A lower bound worked in full for HPF⁺, (4e, 4o)

The model geometry is Cs, with these bond lengths in Å: P–F 1.55; P–H 1.44. Angle: H–P–F 97°. H is the Coulomb Hamiltonian of 4 electrons in the 4 natural orbitals of a ¹A′ CASSCF/cc-pVDZ solution, with 10 inner orbitals (9 a′, 1 a″) kept full.

Orbitals (Cs labels; main atomic weights; outer means beyond the valence shells):
1 (a″): F 2pπ
2 (a′): σ(P–H); P 3p 49%, H 1s 44%
3 (a′): σ*(P–H); H 1s 51%, P 3p 36%
4 (a″): partly outer F p

With E_pq = Σ_σ a†_pσ a_qσ, and leaving out the constant energy of the nuclei and inner orbitals, H = Σ h_pq E_pq + ½ Σ (pq|rs)(E_pq E_rs − δ_qr E_ps). The integrals below, rounded to whole millihartrees (mEh), define this finite model, whose lower bounds say nothing about the continuum. Those not related to them by permutation symmetry are zero.
h₁₁ = −2320, h₂₂ = −1994, h₃₃ = −1342, h₄₄ = −1340, h₁₄ = 220, h₂₃ = 13
(11|11) = 790, (22|22) = 575, (33|33) = 598, (44|44) = 566, (11|22) = 280, (11|33) = 281, (11|44) = 631, (22|33) = 564, (22|44) = 312, (33|44) = 315
(12|12) = 2, (13|13) = 2, (14|14) = 182, (23|23) = 147, (24|24) = 7, (34|34) = 9
(11|14) = −240, (11|23) = −43, (12|13) = −2, (12|24) = 2, (12|34) = −2, (13|24) = −2, (13|34) = 3, (14|22) = 16, (14|23) = −2, (14|33) = 17, (14|44) = −155, (22|23) = 73, (23|33) = 98, (23|44) = −50, (24|34) = −7

Enclose its lowest singlet energy E by a trial state and a certificate short enough to check.

Energy bounds are rounded outwards (lower ones down, upper ones up), and floors on eigenvalues and the certificate's constant are rounded down. Gaps come from the printed energies.

The determinant Φ with occupations |2200⟩ has E₀ = 2h₁₁ + 2h₂₂ + (11|11) + (22|22) + 4(11|22) − 2(12|12) = −6147. These orthogonal functions have its spin:
E₄₁²Φ/2, with coupling to Φ (14|14) = 182, lies −2h₁₁ + 2h₄₄ − (11|11) + (44|44) − 4(11|22) + 4(22|44) + 2(12|12) − 2(24|24) = 1854 above it
E₃₂²Φ/2, with coupling to Φ (23|23) = 147, lies −2h₂₂ + 2h₃₃ − (22|22) + (33|33) − 4(11|22) + 4(11|33) + 2(12|12) − 2(13|13) = 1331 above it
On Φ and these, H − E₀ has the lower triangle [0; 182, 1854; 147, 0, 1331]. The coefficients 1, −0.1, −0.11 give E ≤ −6147 − 34.0949/1.0221 ≤ −6180.35. Full CI, which is numerically exact, gives E ≤ −6180.772, so the correlation energy E₀ − E is 33.772 mEh.

On 4 electrons, H is a sum over pairs of K = (h + h′)/3 + v, where h and h′ act on the pair's two electrons and v is their repulsion. A singlet has on average 3 singlet and 3 triplet pairs. Each costs at least K's lowest eigenvalue for its spin (the D condition). The normalized pair 11 has 2×(−2320)/3 + 790 = −756.7, and 12 has (−2320 − 1994)/3 + 280 ± 2. Here are K's blocks, as rounded lower triangles, each with a floor on its eigenvalues that was proved by exact elimination.
Singlet 11, 14, 22, 23, 33, 44: [−756.7; −235.7, −407.0; 2.0, 2.8, −754.3; −2.8, −4.0, 109.4, −401.0; 2.0, 4.2, 147.0, 144.7, −296.7; 182.0, −115.5, 7.0, −9.9, 9.0, −327.3] ≥ −899.1
Singlet 12, 13, 24, 34: [−1156.0; −40.7, −937.7; 91.3, −4.0, −792.3; −4.0, 93.3, −52.7, −570.0] ≥ −1184.7
Triplet 12, 13, 24, 34: [−1160.0; −36.7, −941.7; −87.3, 0, −806.3; 0, −87.3, −38.7, −588.0] ≥ −1186.5
Triplet 14: −771.0
Triplet 23: −695.0
So E ≥ −3×1184.7 − 3×1186.5 = −7113.6, a gap of 2762% of the correlation energy.

Holes give the Q condition. The full shell has the Fock elements F₁₁ = −2320 + 790 + 2×280 − 2 + 2×281 − 2 + 2×631 − 182 = 668, F₂₂ = −1994 + 575 + 2×280 − 2 + 2×564 − 147 + 2×312 − 7 = 737, F₃₃ = −1342 + 598 + 2×281 − 2 + 2×564 − 147 + 2×315 − 9 = 1418, F₄₄ = −1340 + 566 + 2×631 − 182 + 2×312 − 7 + 2×315 − 9 = 1544, F₁₄ = −114 and F₂₃ = 7, and the energy tr(h + F) = −2629. Its 4 holes have −F for h and the same repulsion, and form 3 singlet and 3 triplet pairs.
Singlet 11, 14, 22, 23, 33, 44: [344.7; −285.7, 75.7; 2.0, 2.8, 83.7; −2.8, −4.0, 99.9, −7.3; 2.0, 4.2, 147.0, 135.3, −347.3; 182.0, −165.5, 7.0, −9.9, 9.0, −463.3] ≥ −524.8
Singlet 12, 13, 24, 34: [−186.3; −47.3, −412.3; 56.0, −4.0, −441.3; −4.0, 58.0, −59.3, −663.3] ≥ −690.0
Triplet 12, 13, 24, 34: [−190.3; −43.3, −416.3; −52.0, 0, −455.3; 0, −52.0, −45.3, −681.3] ≥ −700.0
Triplet 14: at least −288.4
Triplet 23: at least −301.4
So E ≥ −2629 − 3×690.0 − 3×700.0 = −6799.0, a gap of 1831%.

Subtracting squares first does better. Let γ_pq = ⟨E_pq⟩ and Γ_pq,rs = Σ_στ ⟨a†_pσ a†_qτ a_sτ a_rσ⟩ = Γ_qp,sr = Γ_rs,pq in a real state, so that ⟨H⟩ = Σ h_pq γ_pq + ½ Σ (pr|qs) Γ_pq,rs. ‖B‖² is ⟨B†B⟩ summed over any spin components, P†_pq = a†_p↑a†_q↓ + a†_q↑a†_p↓ (one term if p = q), and σ_pq = a†_p σ a_q with Pauli's matrices.
s₁ = ‖P†₁₁ − 0.88P†₁₄ + 0.1P†₄₄‖² = 2.5588 − 1.7744γ₁₁ − 0.7844γ₄₄ + 1.936γ₁₄ + 0.5Γ₁₁,₁₁ + 0.7744Γ₁₄,₁₄ + 0.7744Γ₁₄,₄₁ + 0.005Γ₄₄,₄₄ − 1.76Γ₁₁,₁₄ + 0.1Γ₁₁,₄₄ − 0.176Γ₁₄,₄₄
s₂ = ‖P†₁₁ + 0.1P†₄₄‖² = 1.01 − γ₁₁ − 0.01γ₄₄ + 0.5Γ₁₁,₁₁ + 0.005Γ₄₄,₄₄ + 0.1Γ₁₁,₄₄
s₃ = ‖P†₂₂ + 0.11P†₃₃ + 0.01P†₄₄‖² = 1.0122 − γ₂₂ − 0.0121γ₃₃ − 0.0001γ₄₄ + 0.5Γ₂₂,₂₂ + 0.00605Γ₃₃,₃₃ + 0.00005Γ₄₄,₄₄ + 0.11Γ₂₂,₃₃ + 0.01Γ₂₂,₄₄ + 0.0011Γ₃₃,₄₄
s₄ = ‖P†₂₂ + 0.78P†₂₃ + 0.11P†₃₃‖² = 2.2289 − 1.6084γ₂₂ − 0.6205γ₃₃ − 1.7316γ₂₃ + 0.5Γ₂₂,₂₂ + 0.6084Γ₂₃,₂₃ + 0.6084Γ₂₃,₃₂ + 0.00605Γ₃₃,₃₃ + 1.56Γ₂₂,₂₃ + 0.11Γ₂₂,₃₃ + 0.1716Γ₂₃,₃₃
s₅ = ‖σ₁₄ − 0.1σ₄₁‖² = 0.03γ₁₁ + 3γ₄₄ − 2.02Γ₁₄,₁₄ − 1.01Γ₁₄,₄₁ + 0.6Γ₁₁,₄₄
s₆ = ‖σ₂₂‖² = 3γ₂₂ − 3Γ₂₂,₂₂
s₇ = ‖E₁₂ − 0.66E₁₃‖² = γ₂₂ + 0.4356γ₃₃ − 1.32γ₂₃ + Γ₁₂,₂₁ + 0.4356Γ₁₃,₃₁ − 1.32Γ₁₂,₃₁
s₈ = ‖E₁₃ + 0.66E₁₂‖² = 0.4356γ₂₂ + γ₃₃ + 1.32γ₂₃ + 0.4356Γ₁₂,₂₁ + Γ₁₃,₃₁ + 1.32Γ₁₂,₃₁

In ⟨H⟩ − 271s₁ − 74.7s₂ − 728s₃ − 131s₄ − 230.7s₅ − 65.5s₆ − 7.6s₇ − 5s₈, these coefficients change:
constant: −2.5588×271 − 1.01×74.7 − 1.0122×728 − 2.2289×131 ≥ −1797.75
γ₁₁: −2320 + 1.7744×271 + 74.7 − 0.03×230.7 ≈ −1771.36
γ₂₂: −1994 + 728 + 1.6084×131 − 3×65.5 − 7.6 − 0.4356×5 ≈ −1261.58
γ₃₃: −1342 + 0.0121×728 + 0.6205×131 − 0.4356×7.6 − 5 ≈ −1260.22
γ₄₄: −1340 + 0.7844×271 + 0.01×74.7 + 0.0001×728 − 3×230.7 ≈ −1818.71
γ₁₄: 440 − 1.936×271 ≈ −84.66
γ₂₃: 26 + 1.7316×131 + 1.32×7.6 − 1.32×5 ≈ 256.27
Γ₁₁,₁₁: 395 − 0.5×271 − 0.5×74.7 = 222.15
Γ₁₂,₂₁: 2 − 7.6 − 0.4356×5 ≈ −7.78
Γ₁₃,₃₁: 2 − 0.4356×7.6 − 5 ≈ −6.31
Γ₁₄,₁₄: 631 − 0.7744×271 + 2.02×230.7 ≈ 887.15
Γ₁₄,₄₁: 182 − 0.7744×271 + 1.01×230.7 ≈ 205.14
Γ₂₂,₂₂: 287.5 − 0.5×728 − 0.5×131 + 3×65.5 = 54.5
Γ₂₃,₂₃: 564 − 0.6084×131 ≈ 484.3
Γ₂₃,₃₂: 147 − 0.6084×131 ≈ 67.3
Γ₃₃,₃₃: 299 − 0.00605×728 − 0.00605×131 ≈ 293.8
Γ₄₄,₄₄: 283 − 0.005×271 − 0.005×74.7 − 0.00005×728 ≈ 281.24
Γ₁₁,₁₄: −480 + 1.76×271 = −3.04
Γ₁₁,₄₄: 182 − 0.1×271 − 0.1×74.7 − 0.6×230.7 = 9.01
Γ₁₂,₃₁: −4 + 1.32×7.6 − 1.32×5 ≈ −0.57
Γ₁₄,₄₄: −310 + 0.176×271 ≈ −262.3
Γ₂₂,₂₃: 146 − 1.56×131 = −58.36
Γ₂₂,₃₃: 147 − 0.11×728 − 0.11×131 = 52.51
Γ₂₂,₄₄: 7 − 0.01×728 = −0.28
Γ₂₃,₃₃: 196 − 0.1716×131 ≈ 173.52
Γ₃₃,₄₄: 9 − 0.0011×728 ≈ 8.2
Sharing each, unrounded, among its equal moments gives new integrals, and a new K.
Singlet 11, 14, 22, 23, 33, 44: [−736.61; −22.10, −104.39; 2.00, 2.83, −732.05; −2.83, −4.00, 19.14, −289.00; 2.00, 4.24, 52.51, 183.10, −252.54; 9.01, −205.43, −0.28, −9.90, 8.20, −650.00] ≥ −739.54
Singlet 12, 13, 24, 34: [−738.76; −0.57, −735.84; 3.89, −4.00, −707.76; −4.00, 5.89, −14.29, −702.31] ≥ −739.43
Triplet 12, 13, 24, 34: [−723.20; 0.00, −723.21; 0.11, 0, −721.76; 0, 0.11, −0.29, −720.31] ≥ −723.23
Triplet 14: at least −514.69
Triplet 23: at least −423.60
So E ≥ −1797.75 − 3×739.54 − 3×723.23 = −6186.06, a gap of 16%, and with the short trial state −6186.06 ≤ E ≤ −6180.35.

What each square buys, with the weights optimized afresh each time:
square | E ≥ with those up to it | E ≥ with all but it
s₁ | −6629 | −6386
s₂ | −6305.6 | −6210.1
s₃ | −6255.1 | −6237.4
s₄ | −6211.5 | −6244.5
s₅ | −6198.7 | −6196.5
s₆ | −6187.0 | −6198.3
s₇ | −6186.0 | −6187.0
s₈ | −6185.9 | −6186.0

A semidefinite program over all squares of aa, a†a† and a†a (DQG) certifies −6180.824 (a gap of 0.15%, in 0.02 s). Adding T1 and T2′, the sums of two squares of cubic operators whose three-electron terms cancel, gives −6180.773 (exact but for rounding).